A one-dimensional cluster A₃BC with contact forces

The real line holds three bosons A of mass 1, one particle B of mass 4 and a fixed centre C. H = Σpᵢ²/2mᵢ + Σgᵢⱼδ(xᵢ − xⱼ) over ten pairs (ħ = 1), where g(AA) = 2, g(AB) = −1, g(AC) = −4 and g(BC) = −2. Is A₃BC stable, and where is the bottom E of its spectrum?

Decimal bounds, including those on the margin of stability, are rounded outwards (lower ones down, upper ones up). Percentages come from the printed bounds.

A pair of reduced mass μ has the cusp exp(−κ|x|), with κ = −μg: κ(AA) = −2 × 1/2 = −1, κ(AB) = 1 × 4/5 = 4/5, κ(AC) = 4 × 1 = 4 and κ(BC) = 2 × 4 = 8. So AB is bound at −½ × 4/5 × 1 = −2/5, AC is bound at −½ × 4 × 4 = −8 and BC is bound at −½ × 8 × 2 = −8.

Share each particle's kinetic energy equally among its attractive pairs (two for A, four for B), which then have reduced masses μ(AB) = 16/9, μ(AC) = 2 and μ(BC) = 16. Dropping the AA repulsion leaves E ≥ −Σμg²/2 = −248/3 ≥ −82.6667.

Barta: E is at least the least Hψ/ψ of any positive ψ. The product ψ of the ten cusps cancels every δ, and decays in each gap at the rate a = Σκ of the pairs spanning it. With vᵢ = −∂ᵢ ln ψ/mᵢ, the ten orderings up to reflection have
ordering | a | v | Hψ/ψ = −Σ½mv² | probability
AAABC | 14/5, 38/5, 72/5, 20 | −14/5, −24/5, −34/5, −7/5, 0 | −1062/25 | 0.0349
AAACB | 14/5, 38/5, 72/5, 52/5 | −14/5, −24/5, −34/5, 0, 13/5 | −1302/25 | 0.0670
AABAC | 14/5, 38/5, 74/5, 20 | −14/5, −24/5, −9/5, −26/5, 0 | −886/25 | 0.0339
AABCA | 14/5, 38/5, 74/5, 14/5 | −14/5, −24/5, −9/5, 0, 14/5 | −646/25 | 0.2423
AACAB | 14/5, 38/5, 58/5, 52/5 | −14/5, −24/5, 0, 6/5, 13/5 | −742/25 | 0.0832
AACBA | 14/5, 38/5, 58/5, 14/5 | −14/5, −24/5, 0, 11/5, 14/5 | −726/25 | 0.3091
ABAAC | 14/5, 58/5, 74/5, 20 | −14/5, −11/5, −16/5, −26/5, 0 | −806/25 | 0.0222
ABACA | 14/5, 58/5, 74/5, 14/5 | −14/5, −11/5, −16/5, 0, 14/5 | −566/25 | 0.1587
ACAAB | 14/5, 74/5, 58/5, 52/5 | −14/5, 0, 16/5, 6/5, 13/5 | −582/25 | 0.0427
BAAAC | 52/5, 58/5, 74/5, 20 | −13/5, −6/5, −16/5, −26/5, 0 | −822/25 | 0.0060
The least value, in AAACB, proves E ≥ −1302/25 = −52.0800. The probabilities go as 1/Πa, and averaging with their unrounded values gives E ≤ −29.3801.

The v need not be a gradient. Squaring ∂ᵢ + mᵢvᵢ proves E ≥ −max Σ½mv² whenever the separation speeds of two neighbours, before and after their exchange, add up to at least −2g: −4 for AA, 2 for AB, 8 for AC and 4 for BC. The centre C keeps v = 0. The optimum rounds to this, with v reversed and negated in mirror images.
ordering | v | Σ½mv²
AAABC | −1.62, −3.62, −5.62, −1.84, 0 | 30.4278
AAACB | −1.37, −3.37, −5.37, 0, 2.16 | 30.36655
AABAC | −2.22, −4.22, −2.31, −4.09, 0 | 30.40465
AABCA | −2.76, −4.76, −1.96, 0, 3.91 | 30.46485
AACAB | −2.2, −4.2, 0, 2.63, 2.8 | 30.37845
AACBA | −2.68, −4.68, 0, 2.04, 3.87 | 30.35405
ABAAC | −2.86, −2.57, −2.48, −4.48, 0 | 30.41
ABACA | −3.42, −2.52, −3.32, 0, 3.52 | 30.2554
ACAAB | −3.09, 0, 3.8, 1.8, 2.9 | 30.43405
BAAAC | −2.62, −0.91, −2.91, −4.91, 0 | 30.43095
In AACBA, for instance, AA has 2 × (−2) = −4, AC has 4.68 + 3.32 = 8 with ACABA, CB has 2.04 + 1.96 = 4 with AABCA and BA has 1.83 + 0.17 = 2 with AACAB. Hence E ≥ −30.46485.

For an upper bound, let the rate in a gap depend freely on the two groups that it separates: a = 3.1 for A–A₂BC, 10 for B–A₃C, 19.9 for C–A₃B, 7.5 for A₂–ABC, 12.1 for AB–A₂C, 15.5 for AC–A₂B and 13 for BC–A₃.
ordering | probability | v | Σ½mv² | contacts Σga
AAABC | 0.0429 | −3.1, −4.4, −5.5, −1.725, 0 | 35.56 | 6.2 + 15 − 13 − 39.8 = −31.6
AAACB | 0.0854 | −3.1, −4.4, −5.5, 0, 2.5 | 42.11 | 6.2 + 15 − 52 − 20 = −50.8
AABAC | 0.0360 | −3.1, −4.4, −2, −4.4, 0 | 32.17 | 6.2 − 7.5 − 15.5 − 79.6 = −96.4
AABCA | 0.2311 | −3.1, −4.4, −2, 0, 3.1 | 27.29 | 6.2 − 7.5 − 31 − 12.4 = −44.7
AACAB | 0.0918 | −3.1, −4.4, 0, 2.1, 2.5 | 29.19 | 6.2 − 30 − 48.4 − 10 = −82.2
AACBA | 0.2960 | −3.1, −4.4, 0, 2.25, 3.1 | 29.42 | 6.2 − 30 − 24.2 − 3.1 = −51.1
ABAAC | 0.0223 | −3.1, −2.25, −3.4, −4.4, 0 | 30.39 | −3.1 − 12.1 + 31 − 79.6 = −63.8
ABACA | 0.1432 | −3.1, −2.25, −3.4, 0, 3.1 | 25.52 | −3.1 − 12.1 − 62 − 12.4 = −89.6
ACAAB | 0.0444 | −3.1, 0, 3.4, 2.1, 2.5 | 25.29 | −12.4 − 62 + 24.2 − 10 = −60.2
BAAAC | 0.0069 | −2.5, −2.1, −3.4, −4.4, 0 | 30.17 | −10 + 24.2 + 31 − 79.6 = −34.4
The unrounded entries give E ≤ −29.6934, and sums of 3, 8 and 24 such functions, with identical particles told apart and then symmetrized, give −29.7430, −29.8676 and −29.9299 (2.7 s).

Against E ≤ −29.9299, relative gaps are 176% for shared kinetic energy, 74% for Barta and 1.5% for the unrounded v, whose bound is −30.3812 (20 ms). Dropping the AA repulsion lowers that to −41.122. Uncertified, the optimum's multipliers (and the trial state) give probability 0.274 (0.287) to AACBA, 0.216 (0.225) to AABCA and 0.119 (0.137) to ABACA, the trial state's three likeliest orderings, while ⟨δ⟩ is 1.26 (1.42) for AA, 2.73 (2.70) for AB, 3.54 (3.55) for AC and 8.85 (8.90) for BC.

The same bound on the fragments gives thresholds of at least −26.1376 for A + A₂BC, at least −18.9868 for A₂ + ABC, at least −15.2990 for B + A₃C, at least −13.1552 for AB + A₂C, at least −8.6004 for AC + A₂B, −8 for BC + A₃ and at least −0.7123 for C + A₃B. So A₃BC is stable, by at least 3.7923, or about 13% of |E|.